Stability against breakup of charges (+5, −1, −1, −2, −1) of masses (5, 3, 2, 1.5, 1) in a plane

Five point charges move in a continuous plane, with H = Σ pᵢ²/2mᵢ + Σᵢ<ⱼ qᵢqⱼ/rᵢⱼ and ħ = 1. Particles 1 to 5 have charges +5, −1, −1, −2, −1 and masses 5, 3, 2, 1.5, 1. E is the bottom of the spectrum, at zero total momentum. Labels such as 12 name groups of particles. Is there a bound state, and by how much?

All bounds are rounded outwards (lower ones down, upper ones up). Percentages come from the printed numbers and, except the first trial function's, are rounded down.

By the HVZ theorem the continuum starts at the lowest breakup into two fragments. A trial energy proves binding only against lower bounds on those. A fragment with no attraction counts as 0, and a pair with attraction −g/r and ν = 1/mᵢ + 1/mⱼ has −2g²/ν. Triples are bounded below by a verified local energy (Barta) or by their pairs, and quadruples by a splitting into triples. Upper bounds come from Gaussians or from their own breakups. Rounded outwards:
12: g = 5, ν = 8/15, energy −93.75
13: g = 5, ν = 0.7, energy [−71.43, −71.42]
14: g = 10, ν = 13/15, energy [−230.77, −230.76]
15: g = 5, ν = 1.2, energy [−41.67, −41.66]
123: [−149.20, −148.81], at least 58% below its pair 12
124: [−282.26, −281.14], at least 21% below its pair 14
125: [−123.92, −123.58], at least 31% below its pair 12
134: [−266.37, −265.65], at least 15% below its pair 14
135: [−102.09, −101.87], at least 42% below its pair 13
145: [−249.08, −248.41], at least 7.6% below its pair 14
1234: [−306.71, −302.86]
1235: [−170.00, −168.49]
1245: [−292.90, −290.38]
1345: [−277.49, −275.40]

The breakups are:
fragments | their charges | energy
1234 + 5 | +1, −1 | [−306.71, −302.86]
1245 + 3 | +1, −1 | [−292.90, −290.38]
124 + 35 | +2, −2 | [−282.26, −281.14]
1345 + 2 | +1, −1 | [−277.49, −275.40]
134 + 25 | +2, −2 | [−266.37, −265.65]
145 + 23 | +2, −2 | [−249.08, −248.41]
235 + 14 | −3, +3 | [−230.77, −230.76]
1235 + 4 | +2, −2 | [−170.00, −168.49]
123 + 45 | +3, −3 | [−149.20, −148.81]
125 + 34 | +3, −3 | [−123.92, −123.58]
135 + 24 | +3, −3 | [−102.09, −101.87]
345 + 12 | −4, +4 | −93.75
245 + 13 | −4, +4 | [−71.43, −71.42]
234 + 15 | −4, +4 | [−41.67, −41.66]
2345 + 1 | −5, +5 | 0
The lowest is 1234 + 5. If the lowest breakup has oppositely charged fragments, their 1/r tail binds them. Here every breakup is of that type. So the system is bound whatever a trial function gives.

A first trial function is exp(−Σ aᵢⱼrᵢⱼ²), with a₁₂ = 74, a₁₃ = 22, a₁₄ = 190, a₁₅ = 1.4 and the rest zero. Its kinetic energy is Σaν ≈ (74 × 8/15 + 22 × 0.7 + 190 × 13/15 + 1.4 × 1.2) ≈ 221. Each ⟨1/r⟩ is √(2π/Ω), where Ω is the pair's resistance in a network of conductances aᵢⱼ: Ω₁₂ = 0.01351, Ω₁₃ = 0.04545, Ω₁₄ = 0.005263, Ω₁₅ = 0.7143, Ω₂₃ = 0.05897, Ω₂₄ = 0.01878, Ω₂₅ = 0.7278, Ω₃₄ = 0.05072, Ω₃₅ = 0.7597, Ω₄₅ = 0.7195. The potential energy is −5 × 21.57 − 5 × 11.76 − 10 × 34.55 − 5 × 2.966 + 10.32 + 2 × 18.29 + 2.938 + 2 × 11.13 + 2.876 + 2 × 2.955 ≈ −446. The total, about −225, is 27% short of −306.71.

Sums of such Gaussians, with every aᵢⱼ locally optimized as a random search adds terms, under a growing cap on their widths, give in ball arithmetic the upper bounds U. Margins are relative, and rounded down.
Gaussians | U | margin below −306.71 | below −302.86 (no proof) | seconds
1 | −227 | −26.0% | −25.1% | 0.04
4 | −283 | −7.74% | −6.56% | 0.2
12 | −300 | −2.19% | −0.945% | 0.8
35 | −304.67 | −0.666% | 0.597% | 2.3
100 | −305.93 | −0.255% | 1.01% | 5.6
300 | −306.20 | −0.167% | 1.10% | 29

The system is bound, as argued above. But U doesn't get below −306.71, so no least binding energy is proved. A separate splitting of H into triples gives E ≥ −312.8, so the binding energy is at most 9.94.

In the last trial state (⟨1/r⟩ is rounded so as to raise the energy, and ⟨r⟩ is uncertified):
pairs | qᵢqⱼ | ⟨1/r⟩ | ⟨r⟩ | ⟨r⟩ of the pair alone
12 | −5 | 30.485 | 0.0699 | 0.0533
13 | −5 | 19.743 | 0.111 | 0.0700
14 | −10 | 43.481 | 0.0471 | 0.0433
15 | −5 | 6.4774 | 0.350 | 0.120
23 | +1 | 13.382 | 0.133 | –
24 | +2 | 20.238 | 0.0857 | –
25 | +1 | 5.6013 | 0.358 | –
34 | +2 | 14.873 | 0.123 | –
35 | +1 | 5.0248 | 0.375 | –
45 | +2 | 5.8539 | 0.355 | –